Three bosons in a double well, in one dimension

Three bosons (ħ = m = 1) move in the continuum on the whole line, in the potential v(x) = −6 exp(−(x + 1.5)²) − 7 exp(−(x − 1.5)²). They have the softened dipolar repulsion w(r) = 1/(r² + 1)^(3/2). E is the lowest level, and E′ the second level.

Bounds, including those on v, orbital energies and Onsager's cost, are rounded outwards (lower ones down, upper ones up). Gaps and the percentage recovered come from the printed numbers.

Cutting the line at ±5 with Neumann conditions can only lower E, and v ≥ −0.001 outside. With one, two or three particles out there, their repulsion dropped and the rest bounded as below, the energy is at least −9.919 − 0.001 = −9.920, −5.326 − 2 × 0.001 = −5.328 or −3 × 0.001 = −0.003. So a lower bound for |x| < 5 holds on the whole line, up to −9.920.

Inside the cuts, orbitals 1 to 5 have energies of at least −5.326, −4.467, −2.468, −1.836, −0.582. Dropping w gives E ≥ −3 × 5.326 = −15.978.

Onsager: w is positive definite, so the three particles with countercharges 0.7 and 1.8 at −1.5 and 1.5 have energy ≥ 0, self-terms included. In place of their repulsion, v gains 0.7w(|x + 1.5|) + 1.8w(|x − 1.5|), at a cost of ½(3 + 0.7² + 1.8²)w(0) + 1.26w(3) ≤ 3.405. The new levels inside the cuts give E ≥ −3 × 3.842 − 3.405 = −14.931, recovering 63% of w's effect (about 1.67).

A preliminary trial state gives E ≤ −14.3. Bazley's inequality w ≥ P[P(w + c)⁻¹P]⁻¹P − c holds for any projection P and shift c > 0. If P keeps the orbital products with energy under the cutoff −14.3 + 3c, all others stay at or above −14.3, and a finite matrix gives the bound. Projected singly, the pairs in the orbitals (1,1,1), even or odd under exchange, would trade means for harmonic means:
pair | number | ⟨w⟩ | 1/⟨1/(w + 0.7)⟩ − 0.7
(1,1) even | 3 | 0.742 | 0.696
First order is about −15.978 + 3 × 0.742 ≈ −13.752. The cutoff −12.2 keeps seven states and gives −14.343. The best trial state's main configurations in the first eight orbitals have these uncertified weights.
orbitals | energy | in that matrix's lowest state | in the best trial state
(1,1,2) | −2 × 5.326 − 4.467 = −15.119 | 0.9940 | 0.9930
(1,1,1) | −3 × 5.326 = −15.978 | 0.0058 | 0.0050
(1,2,5) | −5.326 − 4.467 − 0.582 = −10.375 | left out | 0.0006
(2,3,3) | −4.467 − 2 × 2.468 = −9.403 | left out | 0.0005
all others | – | 0.0002 | 0.0009

Rayleigh–Ritz with walls at ±5 gives upper bounds, and gaps are relative to w's effect, 1.67.
c | cutoff | Neumann states | lower | upper | gap | time
0.7 | −12.2 | 7 | −14.343 | −14.296 | 2.8% | 30 ms
1.5 | −9.8 | 17 | −14.320 | −14.299 | 1.3% | 30 ms
3 | −5.3 | 71 | −14.3075 | −14.3051 | 0.14% | 30 ms
5 | 0.7 | 257 | −14.30602 | −14.30566 | 0.022% | 60 ms
10 | 15.7 | 1092 | −14.305773 | −14.305758 | 0.00090% | 0.50 s
At the fixed cutoff 0.7, c = 0.25 gives −14.30873, c = 2.5 gives −14.30632, c = 5 gives −14.30602 and c = 5.5 gives only the omitted states' 0.7 − 3 × 5.5 = −15.8. Altogether −14.305773 ≤ E ≤ −14.305758.

The same method encloses the other states.
state | bound without w (inside the cuts) | main orbitals and weight | lower | upper | minus E
second level | −15.119 | (1,1,1), 99% | −13.791138 | −13.791107 | [0.514620, 0.514666]
third level | −14.260 | (1,2,2), over 99% | −13.462363 | −13.462349 | [0.843395, 0.843424]

Other repulsions give:
w | E | E′ − E
0.1/(r² + 1)^(3/2) | [−15.75321, −15.75319] | [0.71844, 0.71847]
0.25/(r² + 1)^(3/2) | [−15.42158, −15.42154] | [0.51000, 0.51006]
0.5/(r² + 1)^(3/2) | [−14.87496, −14.87488] | [0.16939, 0.16951]
1.5/(r² + 1)^(3/2) | [−13.90660, −13.90645] | [0.83310, 0.83339]